A quantum dot of 22 unit cubes in three layers

Layer 1:
· · · · ·
· · A B C
D E F G ·
H · · · ·

Layer 2:
· I · · ·
· J K L M
· N O P ·
· · · · ·

Layer 3:
· · · · ·
· Q R S T
· · U V ·
· · · · ·

Layers are stacked along z, with x to the right and y up the page. Bound the lowest eigenvalue λ of the continuum −∇² in the union of A to V, with ψ = 0 on its surface. Then bound the probabilities of some well-occupied cubes.

Bounds, including those on probabilities, are rounded outwards (lower ones down, upper ones up). Gaps and the probabilities' ranges come from the printed bounds.

Enlarging the dot lowers λ, so the enclosing 5×4×3 box gives λ ≥ π²(1/25 + 1/16 + 1/9) ≥ 2.108. The ball of the same volume 22, with a radius just under 1.7383, lies lower too (Faber–Krahn), so λ ≥ π²/1.7383² ≥ 3.266. Along a wall-to-wall chord of length ℓ, the kinetic energy is at least π²/ℓ² per unit probability. Summed over the axis-parallel chords through a point, 1/ℓ² is 1/16 + 1/9 + 1/4 = 61/144 in F, G, J, K, L, R and S; 1/9 + 1/9 + 1/4 = 17/36 in A, B, N, O and P; 1/9 + 1/4 + 1/4 = 11/18 in U and V; 1/16 + 1/9 + 1 = 169/144 in M and T; 1/9 + 1/9 + 1 = 11/9 in C; 1/16 + 1/4 + 1 = 21/16 in D, E and Q; and no less in H and I. So λ ≥ 61π²/144 ≥ 4.180.

A plane section, which costs at least its own lowest level (certified separately), can replace two of the chords. Each cube then pays for its section and for the chord normal to it.

normal | sections and their lower bounds | a cheapest cube | λ ≥
x | AFKORU, BGLPSV 3.56; EIJNQ 7.68; CMT 10.96; DH 12.33 | F: 3.56 + π²/16 | 4.17
y | ABCJKLMQRST 1.94; DEFGNOPUV 2.69; H, I 19.73 | J: 1.94 + π²/9 | 3.03
z | IJKLMNOP 3.41; QRSTUV, ABCDEFGH 4.48 | K: 3.41 + π²/9 | 4.50

The inscribed 2×2×3 box ABFGKLOPRSUV gives λ ≤ 11π²/18 ≤ 6.032. A better trial state mixes the normalized ground states of four boxes, each extended by zero: u₁ on ABFGKLOPRSUV (2×2×3, level 6.032), u₂ on JKLMQRST (4×1×2, level 12.96), u₃ on EFGNOP (3×1×2, level 13.44) and u₄ on JKLNOP (3×2×1, level 13.44). Where they overlap, (∫uᵢuⱼ, ∫∇uᵢ·∇uⱼ) is (0.412, 1.73) for u₁u₂; (0.394, 1.84) for u₁u₃; (0.580, 2.71) for u₁u₄; (0.321, 1.79) for u₂u₄; (0.360, 2.18) for u₃u₄. These are rounded to the safe side, and ψ = 20u₁ + 2u₂ + u₃ + 2u₄ has ∫ψ² ≥ 508.128 and ∫|∇ψ|² ≤ 2983.68, so λ ≤ 5.872.

Hersch's method gives each shared face its own number p, and adds p∫ψ² over that face to the energy on one side and −p∫ψ² on the other, which changes nothing in total. Each cube then separates into intervals with these Robin coefficients at their ends (∞ at walls), and λ is at least the lowest cube's level. The table gives each interval's two coefficients and its ground state, with rounded constants and coordinates measured within the cube, and adds up the exact levels, each rounded down.

cube | x ends: ground state | y | z | level ≥
A | (∞, 0.3): sin(1.74x) | (−0.3, ∞): sin(1.35(1−y)) | (∞, −0.9): sin(0.542z) | 3.03 + 1.82 + 0.29 = 5.14
B | (−0.3, 2.4): sin(0.891(1−x) + 0.36) | (0.3, ∞): sin(1.74(1−y)) | (∞, −0.5): sin(1.17z) | 0.79 + 3.03 + 1.35 = 5.17
C | (−2.4, ∞): sinh(2.36(1−x)) | (∞, ∞): sin(πy) | (∞, −0.7): sin(0.921z) | −5.56 + 9.86 + 0.84 = 5.14
D | (∞, −3.3): sinh(3.29x) | (3.8, ∞): sin(2.55(1−y)) | (∞, ∞): sin(πz) | −10.83 + 6.50 + 9.86 = 5.53
E | (3.3, −1.7): sinh(1.66x + 0.55) | (∞, ∞): sin(πy) | (∞, −1.6): sinh(1.43z) | −2.76 + 9.86 − 2.04 = 5.06
F | (1.7, 0.1): sin(1.09x + 0.57) | (∞, 0.3): sin(1.74y) | (∞, −0.7): sin(0.921z) | 1.19 + 3.03 + 0.84 = 5.06
G | (−0.1, ∞): sin(1.50(1−x)) | (∞, −0.3): sin(1.35y) | (∞, −0.6): sin(1.05z) | 2.26 + 1.82 + 1.10 = 5.18
H | (∞, ∞): sin(πx) | (∞, −3.8): sinh(3.80y) | (∞, ∞): sin(πz) | 9.86 − 14.42 + 9.86 = 5.30
I | (∞, ∞): sin(πx) | (−3.8, ∞): sinh(3.80(1−y)) | (∞, ∞): sin(πz) | 9.86 − 14.42 + 9.86 = 5.30
J | (∞, −1.4): sinh(1.14x) | (−0.1, 3.8): sin(1.18(1−y) + 0.30) | (∞, 1.7): sin(2.22z) | −1.31 + 1.40 + 4.94 = 5.03
K | (1.4, 0.2): cos(1.09x − 0.91) | (0, ∞): cos(πy/2) | (0.9, 0.7): cos(1.18z − 0.65) | 1.18 + 2.46 + 1.40 = 5.04
L | (−0.2, 2.5): sin(0.994(1−x) + 0.38) | (0.3, ∞): sin(1.74(1−y)) | (0.5, 0.6): cos(1.00z − 0.46) | 0.98 + 3.03 + 1.00 = 5.01
M | (−2.5, ∞): sinh(2.46(1−x)) | (∞, ∞): sin(πy) | (0.7, 0.7): cos(1.12z − 0.56) | −6.08 + 9.86 + 1.25 = 5.03
N | (∞, −1.7): sinh(1.55x) | (∞, 0.1): sin(1.63y) | (1.6, ∞): sin(2.20(1−z)) | −2.42 + 2.66 + 4.83 = 5.07
O | (1.7, 0.1): sin(1.09x + 0.57) | (∞, 0): sin(πy/2) | (0.7, 0.9): cos(1.18z − 0.53) | 1.19 + 2.46 + 1.40 = 5.05
P | (−0.1, ∞): sin(1.50(1−x)) | (∞, −0.3): sin(1.35y) | (0.6, 0.5): cos(1.00z − 0.54) | 2.26 + 1.82 + 1.00 = 5.08
Q | (∞, −1.7): sinh(1.55x) | (∞, ∞): sin(πy) | (−1.7, ∞): sinh(1.55(1−z)) | −2.42 + 9.86 − 2.42 = 5.02
R | (1.7, 0.1): sin(1.09x + 0.57) | (0.3, ∞): sin(1.74(1−y)) | (−0.7, ∞): sin(0.921(1−z)) | 1.19 + 3.03 + 0.84 = 5.06
S | (−0.1, 2.4): sin(1.06(1−x) + 0.42) | (0.2, ∞): sin(1.69(1−y)) | (−0.6, ∞): sin(1.05(1−z)) | 1.12 + 2.85 + 1.10 = 5.07
T | (−2.4, ∞): sinh(2.36(1−x)) | (∞, ∞): sin(πy) | (−0.7, ∞): sin(0.921(1−z)) | −5.56 + 9.86 + 0.84 = 5.14
U | (∞, 0.3): sin(1.74x) | (∞, −0.3): sin(1.35y) | (−0.9, ∞): sin(0.542(1−z)) | 3.03 + 1.82 + 0.29 = 5.14
V | (−0.3, ∞): sin(1.35(1−x)) | (∞, −0.2): sin(1.43y) | (−0.5, ∞): sin(1.17(1−z)) | 1.82 + 2.05 + 1.35 = 5.22

Hence λ ≥ 5.01, set by L, which beats the planes' 4.50. Subdividing tightens this. Each row below uses the optimal p on its grid for the lower bound, and Rayleigh–Ritz with piecewise triquadratic functions for the upper one. Graded parts grow as 1:3:5 from both ends.

parts per side | numbers p | functions | lower | upper | gap/upper | time
1 | 35 | 75 | 5.08 | 5.47 | 7.1% | 9 ms
2 equal | 404 | 959 | 5.18 | 5.40 | 4.1% | 60 ms
4 equal | 3728 | 9375 | 5.272 | 5.371 | 1.8% | 0.9 s
4 graded | 3728 | 9375 | 5.297 | 5.364 | 1.2% | 1.0 s
6 graded | 13140 | 33695 | 5.325 | 5.360 | 0.65% | 14 s

Add a potential ±v where the ground state has probability P. As a trial state it gives λ(±v) ≤ λ ± vP, so with λ ≤ 5.360, Hersch's lower bounds on λ(+v) and λ(−v) confine P.

place | v | λ(+v) ≥ | λ(−v) ≥ | proved range of P | best trial state
K | 2 | 5.611 | 4.896 | 12.5% to 23.2% | 17.6%
O | 2 | 5.601 | 4.906 | 12.0% to 22.7% | 17.1%
L | 2 | 5.541 | 4.971 | 9.0% to 19.5% | 14.2%